Sharing the field among bonds: the XYZ model in a field on a tree of five sites

Each site has a spin ½ with Pauli matrices X, Y, Z, and a string is a product of these. Enclose the lowest eigenvalue E₀ of
  (a) H = −5X₁X₂ − Y₁Y₂ − 5X₂X₃ − Y₂Y₃ − 4X₂X₄ − Y₂Y₄ + Z₂Z₄ − 5X₄X₅ − Y₄Y₅ − Z₄Z₅ − 4Z₁ − 2Z₂ − 4Z₃ − 2Z₄ − 2Z₅
  (b) H = −9X₁X₂ − Y₁Y₂ − 9X₂X₃ − Y₂Y₃ − 8X₂X₄ + Z₂Z₄ − 8X₄X₅ + Z₄Z₅ − 3Z₁ − 9Z₂ − 3Z₃ − 6Z₄ − 3Z₅
  (c) H = 4X₁X₂ + Z₁Z₂ + 4X₂X₃ − Y₂Y₃ + Z₂Z₃ + 2X₂X₄ − Y₂Y₄ + 3X₄X₅ + Z₄Z₅ − 2Z₁ − 3Z₂ − 4Z₃ − 2Z₄ − 4Z₅

Bounds are rounded outwards (lower ones down, upper ones up). Percentages come from the rounded numbers as printed.

(a) Giving each term its own lowest eigenvalue, E₀ ≥ −39. On one bond, ZZ = q = ±1 is conserved, so YY = −qXX and the second Z is q times the first. That leaves two anticommuting strings, so xXX + yYY + zZZ with fields −b and −b′ has the lowest level qz − √((x − qy)² + (b + qb′)²), listed below for q = 1 and then −1. Each site's field may be divided among its bonds so as to raise the total. Split H into the left sides of
  −5X₁X₂ − Y₁Y₂ − 4Z₁ − Z₂ ≥ min(−√(4² + 5²), −√(6² + 3²)) = −3√5
  −5X₂X₃ − Y₂Y₃ − Z₂ − 4Z₃ ≥ −3√5
  −4X₂X₄ − Y₂Y₄ + Z₂Z₄ − 2Z₄ ≥ min(1 − √(3² + 2²), −1 − √(5² + 2²)) = −1 − √29
  −5X₄X₅ − Y₄Y₅ − Z₄Z₅ − 2Z₅ ≥ min(−1 − √(4² + 2²), 1 − √(6² + 2²)) = −1 − 2√5
So E₀ ≥ −2 − 8√5 − √29 ≥ −25.2738.

For an upper bound, take these blocks side by side (unnormalized, with Z = 1 on ↑):
  2|↑⟩ + |↓⟩ on site 1, with ⟨X₁⟩ = 4/5, ⟨Y₁⟩ = 0, ⟨Z₁⟩ = 3/5
  7|↑↑↑⟩ + 6|↑↑↓⟩ + 4|↑↓↑⟩ + 3|↑↓↓⟩ + 7|↓↑↑⟩ + 4|↓↑↓⟩ + 3|↓↓↑⟩ + 2|↓↓↓⟩ on sites 2, 3 and 4, with ⟨X₂⟩ = 91/94, ⟨Y₂⟩ = ⟨Y₄⟩ = 0, ⟨Z₂⟩ = 8/47, ⟨Z₃⟩ = 28/47, ⟨X₄⟩ = 44/47, ⟨Z₄⟩ = 29/94, ⟨X₂X₃⟩ = 73/94, ⟨X₂X₄⟩ = 87/94, ⟨Y₂Y₃⟩ = 7/94, ⟨Y₂Y₄⟩ = 15/94, ⟨Z₂Z₄⟩ = −9/94
  3|↑⟩ + 2|↓⟩ on site 5, with ⟨X₅⟩ = 12/13, ⟨Y₅⟩ = 0, ⟨Z₅⟩ = 5/13
A term's mean is the product of its parts' means in the blocks. This gives ⟨H⟩ = −5·(4/5)·(91/94) − 5·(73/94) − 7/94 − 4·(87/94) − 15/94 − 9/94 − 5·(44/47)·(12/13) − (29/94)·(5/13) − 4·(3/5) − 2·(8/47) − 4·(28/47) − 2·(29/94) − 2·(5/13) ≤ −22.7363.

Hence −25.2738 ≤ E₀ ≤ −22.7363, a gap of 11% of the trial energy's depth below the spectrum's mean (at 0). Numerically (uncertified) E₀ ≈ −23.2206, so the lower bound has 81% of the slack.

(b) Term by term, E₀ ≥ −62. Split H into the left sides of
  −9X₁X₂ − Y₁Y₂ − 3Z₁ − 3Z₂ ≥ min(−√(8² + 6²), −√(10² + 0²)) = −10
  −9X₂X₃ − Y₂Y₃ − 3Z₂ − 3Z₃ ≥ −10
  −8X₂X₄ + Z₂Z₄ − 3Z₂ − 3Z₄ ≥ min(1 − √(8² + 6²), −1 − √(8² + 0²)) = −9
  −8X₄X₅ + Z₄Z₅ − 3Z₄ − 3Z₅ ≥ −9
So E₀ ≥ −38.

Both values of q tie on every bond, as these fields are tuned to make a product state exact. With ⟨Z⟩ = 1/3 and ⟨X⟩ = 2√2/3 on every site, ⟨H⟩ = −34·(8/9) + 2·(1/9) − 24·(1/3) = −38. The bounds meet, so E₀ = −38.

(c) Term by term, E₀ ≥ −33. Split H into the left sides of
  4X₁X₂ + Z₁Z₂ − 2Z₁ − (5/2)Z₂ ≥ min(1 − √(4² + (9/2)²), −1 − √(4² + (1/2)²)) = −1 − √65/2
  4X₂X₃ − Y₂Y₃ + Z₂Z₃ − (1/2)Z₂ − 4Z₃ ≥ min(1 − √(5² + (9/2)²), −1 − √(3² + (7/2)²)) = 1 − √181/2
  2X₂X₄ − Y₂Y₄ − (1/2)Z₄ ≥ min(−√(3² + (1/2)²), −√(1² + (1/2)²)) = −√37/2
  3X₄X₅ + Z₄Z₅ − (3/2)Z₄ − 4Z₅ ≥ min(1 − √(3² + (11/2)²), −1 − √(3² + (5/2)²)) = 1 − √157/2
So E₀ ≥ 1 − √37/2 − √65/2 − √157/2 − √181/2 ≥ −19.0644.

For an upper bound, start from the state with Z₁ = Z₂ = Z₃ = Z₄ = Z₅ = 1. With c = cos θ and s = sin θ, U = exp(iθG/2) has U†PU = cP + i·sPG if P anticommutes with G. Apply U in turn for
  G = Y₂X₃, c₁ = 4/5, s₁ = 3/5
  G = Y₁X₂, c₂ = 21/29, s₂ = 20/29
  G = X₂Y₄, c₃ = 3/5, s₃ = 4/5
  G = X₄Y₅, c₄ = 15/17, s₄ = 8/17
Only products of the fixed strings have nonzero means in the starting state, so ⟨X₁X₂⟩ = −s₂ = −20/29, ⟨Z₁Z₂⟩ = c₁c₃ = 12/25, ⟨X₂X₃⟩ = −s₁ = −3/5, ⟨Y₂Y₃⟩ = s₁c₂c₃ = 189/725, ⟨Z₂Z₃⟩ = c₂c₃ = 63/145, ⟨X₂X₄⟩ = −s₃ = −4/5, ⟨Y₂Y₄⟩ = c₁c₂s₃c₄ = 1008/2465, ⟨X₄X₅⟩ = −s₄ = −8/17, ⟨Z₄Z₅⟩ = c₃ = 3/5, ⟨Z₁⟩ = c₂ = 21/29, ⟨Z₂⟩ = c₁c₂c₃ = 252/725, ⟨Z₃⟩ = c₁ = 4/5, ⟨Z₄⟩ = c₃c₄ = 9/17, ⟨Z₅⟩ = c₄ = 15/17. This gives ⟨H⟩ = 4·(−20/29) + 12/25 + 4·(−3/5) − 189/725 + 63/145 + 2·(−4/5) − 1008/2465 + 3·(−8/17) + 3/5 − 2·(21/29) − 3·(252/725) − 4·(4/5) − 2·(9/17) − 4·(15/17) ≤ −17.6047.

Hence −19.0644 ≤ E₀ ≤ −17.6047, a gap of 8.3% of the trial energy's depth below the spectrum's mean (at 0). Numerically E₀ ≈ −17.9036, so the lower bound has 80% of the slack.